The order of the low levels of H₅³⁺ (line, R = 1.25 bohr)

Two electrons move in the continuum around fixed nuclei: H(1), H(2), H(3), H(4) and H(5) lie on a line in that order, with spacing R, where R = 1.25. In atomic units Ĥ = h₁ + h₂ + 1/r₁₂, with h = −∇²/2 − 1/r_H(1) − 1/r_H(2) − 1/r_H(3) − 1/r_H(4) − 1/r_H(5). Energies omit the nuclear repulsion, 4·1/1.25 + 3·1/2.5 + 2·1/3.75 + 1/5 ≈ 5.133. The point group is D∞h, of whose rotations about the z axis only multiples of 45° are used to sort the states. Levels are numbered 1¹Σg⁺, 2¹Σg⁺, … in each sector. How much of their order can be proved?

Bounds are rounded outwards (lower ones down, upper ones up). Gaps come from the printed numbers.

The states of h below −0.595 are counted by the eigenvalues above 1 of its Birman–Schwinger kernel. Expanding that in 1425 Sturmians, with a bound on the rest, shows that eigenvalue number 29 is at most 0.983, so there are only 28: 6×σg + 4×σu + 3×πu + 2×πg + 2×δg + δu + φu. Gaussian orbitals |i⟩ approximate those, and πu + σu + 2×σg + πg more allow for correlation. Bounds on their residuals prove h ≥ Σ eᵢ|i⟩⟨i| − 0.595(1 − P), where P projects on all 35. These are the main ones used below, with their radius about the centre of charge, their mean inverse distance from each kind of centre (which shows where they sit) and their e:

orbital | √⟨r²⟩ | ⟨1/r_H(1)⟩ | ⟨1/r_H(2)⟩ | ⟨1/r_H(3)⟩ | e
1σg | 1.35 | 0.46 | 0.86 | 1.15 | −2.8696
1σu | 1.96 | 0.62 | 0.85 | 0.62 | −2.4248
2σg | 2.36 | 0.70 | 0.59 | 0.72 | −1.9210
1πu | 2.14 | 0.37 | 0.51 | 0.59 | −1.5760
2σu | 2.9 | 0.60 | 0.58 | 0.51 | −1.3907
3σg | 2.9 | 0.32 | 0.43 | 0.45 | −1.2494
1πg | 2.8 | 0.39 | 0.44 | 0.42 | −1.2208

Without repulsion a configuration has its bare energy, the sum of its e. A state with an electron outside P is only known to lie above −2.8696 − 0.595 = −3.4646, a ceiling on every bound from these orbitals. Bazley's projection restores part of the repulsion: by Cauchy–Schwarz, 1/r₁₂ is at least the operator that is (Q r₁₂ Q)⁻¹ on a set Q of configurations and 0 elsewhere, so that replacement lowers every level. Here Q holds all 1225 products, and the true Ĥ in the same space gives upper bounds (34 s). Each gap is relative to the level's distance below the one-electron ion at −2.869.

level | leading configuration (uncertified) | its bare energy | lower | upper | gap
1¹Σg⁺ | (1σg)² 89% | −2.8696 − 2.8696 = −5.7392 | −5.097 | −5.074 | 1.0%
1³Σu⁺ | 1σg 1σu 97% | −2.8696 − 2.4248 = −5.2944 | −4.887 | −4.881 | 0.30%
1¹Σu⁺ | 1σg 1σu 91% | −2.8696 − 2.4248 = −5.2944 | −4.637 | −4.600 | 2.1%
2¹Σg⁺ | (1σu)² 57% | −2.4248 − 2.4248 = −4.8496 | −4.388 | −4.357 | 2.1%
1³Σg⁺ | 1σg 2σg 97% | −2.8696 − 1.9210 = −4.7906 | −4.372 | −4.361 | 0.74%
3¹Σg⁺ | 1σg 2σg 59% | −2.8696 − 1.9210 = −4.7906 | −4.159 | −4.102 | 4.6%
1³Πu | 1σg 1πu 96% | −2.8696 − 1.5760 = −4.4456 | −4.015 | −4.005 | 0.88%
2³Σu⁺ | 1σu 2σg 90% | −2.4248 − 1.9210 = −4.3458 | −3.985 | −3.973 | 1.1%
1¹Πu | 1σg 1πu 91% | −2.8696 − 1.5760 = −4.4456 | −3.954 | −3.933 | 2.0%
2¹Σu⁺ | 1σg 2σu 50% | −2.8696 − 1.3907 = −4.2603 | −3.876 | −3.834 | 4.4%
3³Σu⁺ | 1σg 2σu 90% | −2.8696 − 1.3907 = −4.2603 | −3.869 | −3.853 | 1.6%
2³Σg⁺ | 1σg 3σg 95% | −2.8696 − 1.2494 = −4.1190 | −3.769 | −3.762 | 0.78%
1¹Πg | 1σg 1πg 75% | −2.8696 − 1.2208 = −4.0904 | −3.753 | −3.745 | 0.91%
4¹Σg⁺ | 1σg 3σg 88% | −2.8696 − 1.2494 = −4.1190 | −3.751 | −3.736 | 1.7%
1³Πg | 1σg 1πg 87% | −2.8696 − 1.2208 = −4.0904 | −3.741 | −3.731 | 1.2%
3¹Σu⁺ | 1σu 2σg 43% | −2.4248 − 1.9210 = −4.3458 | −3.707 | −3.652 | 7.0%
2³Πg | 1σu 1πu 87% | −2.4248 − 1.5760 = −4.0008 | −3.591 | −3.581 | 1.4%

The same calculation puts every other level at −3.548 or above, so exactly 7·1 + 2·2 + 5·3 + 3·6 = 44 states lie lower, counting each level's spin and spatial degeneracy. The proved order is 1¹Σg⁺ < 1³Σu⁺ < 1¹Σu⁺ < {2¹Σg⁺, 1³Σg⁺} < 3¹Σg⁺ < 1³Πu < 2³Σu⁺ < 1¹Πu < {2¹Σu⁺, 3³Σu⁺} < 2³Σg⁺ < {1¹Πg, 4¹Σg⁺, 1³Πg} < 3¹Σu⁺ < 2³Πg, with chains of overlapping enclosures in braces. Within braces, 1¹Πg lies below 1³Πg. Repulsion puts 2³Σu⁺ below 1¹Πu, although 1σu 2σg starts 0.0998 above 1σg 1πu.

Separate Temple–Lehmann bounds with correlated Gaussians narrow 1¹Σg⁺ to [−5.0773680, −5.0773522], 1³Σu⁺ to [−4.8820361, −4.8820259], 1¹Σu⁺ to [−4.6066785, −4.6066538], 2¹Σg⁺ to [−4.362263, −4.362209] and 3¹Σg⁺ to [−4.11567, −4.11552].

Where one configuration makes up at least half of both a triplet and a singlet of the same symmetry, the best of these enclosures test Hund's rule. The means are those of the pure configuration in each spin:

configuration | levels | ⟨r₁₂⟩ | ⟨1/r₁₂⟩ | singlet − triplet | lower level
1σg 1σu | 1³Σu⁺, 1¹Σu⁺ | 2.65, 1.67 | 0.435, 0.797 | [0.2753474, 0.2753823] | triplet
1σg 2σg | 1³Σg⁺, 3¹Σg⁺ | 2.56, 2.37 | 0.451, 0.652 | [0.24533, 0.25648] | triplet
1σg 1πu | 1³Πu, 1¹Πu | 2.49, 2.20 | 0.469, 0.589 | [0.051, 0.082] | triplet
1σg 2σu | 3³Σu⁺, 2¹Σu⁺ | 2.91, 2.84 | 0.422, 0.540 | [−0.023, 0.035] | undecided
1σg 3σg | 2³Σg⁺, 4¹Σg⁺ | 3.03, 2.99 | 0.380, 0.429 | [0.011, 0.033] | triplet
1σg 1πg | 1³Πg, 1¹Πg | 2.95, 2.91 | 0.398, 0.434 | [−0.022, −0.004] | singlet